The fourth gap of the optical superlattice 2.5 cos 2x − 4 cos 4x

An atom on the infinite line has H = −d²/dx² + V with V = 2.5 cos 2x − 4 cos 4x, of period π, in recoil units. Bound the gap between bands 4 and 5.

Bounds are rounded outwards (lower ones down, upper ones up). Percentages, and bounds on the gap for this V, come from the printed numbers.

V is even, so by Floquet theory gap n lies between the levels aₙ and bₙ that grow out of cos nx and sin nx. Here they are a₄ and b₄, of period π. Adding the amplitudes gives V ≥ v = −6.5.

a₄ is the third level among 1, cos 2x, cos 4x, …, where
V × 1 = 2.5 cos 2x − 4 cos 4x
V cos 2x = 1.25 − 2 cos 2x + 1.25 cos 4x − 2 cos 6x
V cos 4x = −2 + 1.25 cos 2x + 1.25 cos 6x − 2 cos 8x
V cos 6x = −2 cos 2x + 1.25 cos 4x + 1.25 cos 8x − 2 cos 10x
V cos 8x = −2 cos 4x + 1.25 cos 6x + 1.25 cos 10x − 2 cos 12x
Twice the mean of f(H − E)g, for f and g up to cos 8x, is the matrix

  [−2E, 2.5, −4, 0, 0]
  [2.5, 2 − E, 1.25, −2, 0]
  [−4, 1.25, 16 − E, 1.25, −2]
  [0, −2, 1.25, 36 − E, 1.25]
  [0, 0, −2, 1.25, 64 − E]

At E = 16.3979 its pivots in Gaussian elimination (exact in sign) are −32.8, −14.2, 0.153, 11.7 and −0.0489. As three are negative, min–max gives a₄ < 16.3979. On the omitted waves H − E ≥ q² + v − E, where q ≥ 10 is the wave number. So the Schur complement is at least the matrix minus Σ uuᵀ/(q² + v − E), with u each wave's column of couplings. For the lower bound take E = 16.3973:

omitted | u | denominator
cos 10x | (0, 0, 0, −2, 1.25) | 100 − 6.5 − 16.3973 = 77.1027
cos 12x | (0, 0, 0, 0, −2) | 144 − 6.5 − 16.3973 = 121.1027

The entries that change are
(4, 4): 19.6027 − 4/77.1027 ≈ 19.550821
(4, 5): 1.25 + 2.5/77.1027 ≈ 1.282424
(5, 5): 47.6027 − 1.5625/77.1027 − 4/121.1027 ≈ 47.549405

The pivots become −32.8, −14.2, 0.153, 11.7 and 0.0425. As only two are negative, a₄ ≥ 16.3973.

b₄ is the second level among sin 2x, sin 4x, sin 6x, …, where
V sin 2x = 2 sin 2x + 1.25 sin 4x − 2 sin 6x
V sin 4x = 1.25 sin 2x + 1.25 sin 6x − 2 sin 8x
V sin 6x = −2 sin 2x + 1.25 sin 4x + 1.25 sin 8x − 2 sin 10x
V sin 8x = −2 sin 4x + 1.25 sin 6x + 1.25 sin 10x − 2 sin 12x
V sin 10x = −2 sin 6x + 1.25 sin 8x + 1.25 sin 12x − 2 sin 14x
Up to sin 10x the matrix is

  [6 − E, 1.25, −2, 0, 0]
  [1.25, 16 − E, 1.25, −2, 0]
  [−2, 1.25, 36 − E, 1.25, −2]
  [0, −2, 1.25, 64 − E, 1.25]
  [0, 0, −2, 1.25, 100 − E]

At E = 16.0179 its pivots are −10.0, 0.138, 13.1, 0.142 and −10.3. As two are negative, b₄ < 16.0179. For the lower bound take E = 16.0178:

omitted | u | denominator
sin 12x | (0, 0, 0, −2, 1.25) | 144 − 6.5 − 16.0178 = 121.4822
sin 14x | (0, 0, 0, 0, −2) | 196 − 6.5 − 16.0178 = 173.4822

The entries that change are
(4, 4): 47.9822 − 4/121.4822 ≈ 47.94927
(4, 5): 1.25 + 2.5/121.4822 ≈ 1.27058
(5, 5): 83.9822 − 1.5625/121.4822 − 4/173.4822 ≈ 83.94628

The pivots become −10.0, 0.138, 13.1, 0.164 and 1.47. As only one is negative, b₄ ≥ 16.0178.

So 0.3794 ≤ a₄ − b₄ ≤ 0.3801. With other numbers of waves in each sector:

waves | b₄ | a₄ | uncertainty/gap | time
3 | [16.00, 16.11] | [16.36, 16.55] | 79% | 2 ms
4 | [16.01778, 16.01816] | [16.38, 16.49] | 29% | 2 ms
5 | [16.017805, 16.017869] | [16.39737, 16.39782] | 0.14% | 2 ms
6 | [16.01780839, 16.01780853] | [16.397403, 16.397468] | 0.017% | 3 ms
7 | [16.01780839, 16.01780841] | [16.39740667, 16.39740683] | 4.7×10⁻⁵% | 2 ms

The gap therefore lies in [0.37959826, 0.37959844]. Against a₄ ≈ 16.3974067 (from a more precise calculation), the upper bound from five waves, 16.3978108, is 0.0004041 too high and the lower one, 16.3973781, is 0.0000286 too low. Using the smallest denominator throughout would leave it 0.0000632 too low. Aronszajn's projection of V − v on the same waves leaves it 0.0000147 too low.

Perturbatively, a₄ − b₄ is about twice the amplitude for scattering from wave number −4 to 4. Keeping only forward steps:
−4 → −2 → 0 → 2 → 4: 1.25×1.25×1.25×1.25/(12×16×12) ≈ 0.00106
−4 → −2 → 0 → 4: 1.25×1.25×(−2)/(12×16) ≈ −0.0163
−4 → −2 → 2 → 4: 1.25×(−2)×1.25/(12×12) ≈ −0.0217
−4 → 0 → 2 → 4: (−2)×1.25×1.25/(16×12) ≈ −0.0163
−4 → 0 → 4: (−2)×(−2)/16 ≈ 0.250
Twice their sum is about 0.394, which is 1.04 times the true value.

Changing one amplitude:

amplitude of cos 4x | a₄ − b₄
4 | [0.584, 0.585]
0 | [0.00209, 0.00210]
−2 | [0.0717, 0.0718]
−4 | [0.379, 0.380]
−8 | [1.59, 1.60]
−12 | [3.38, 3.39]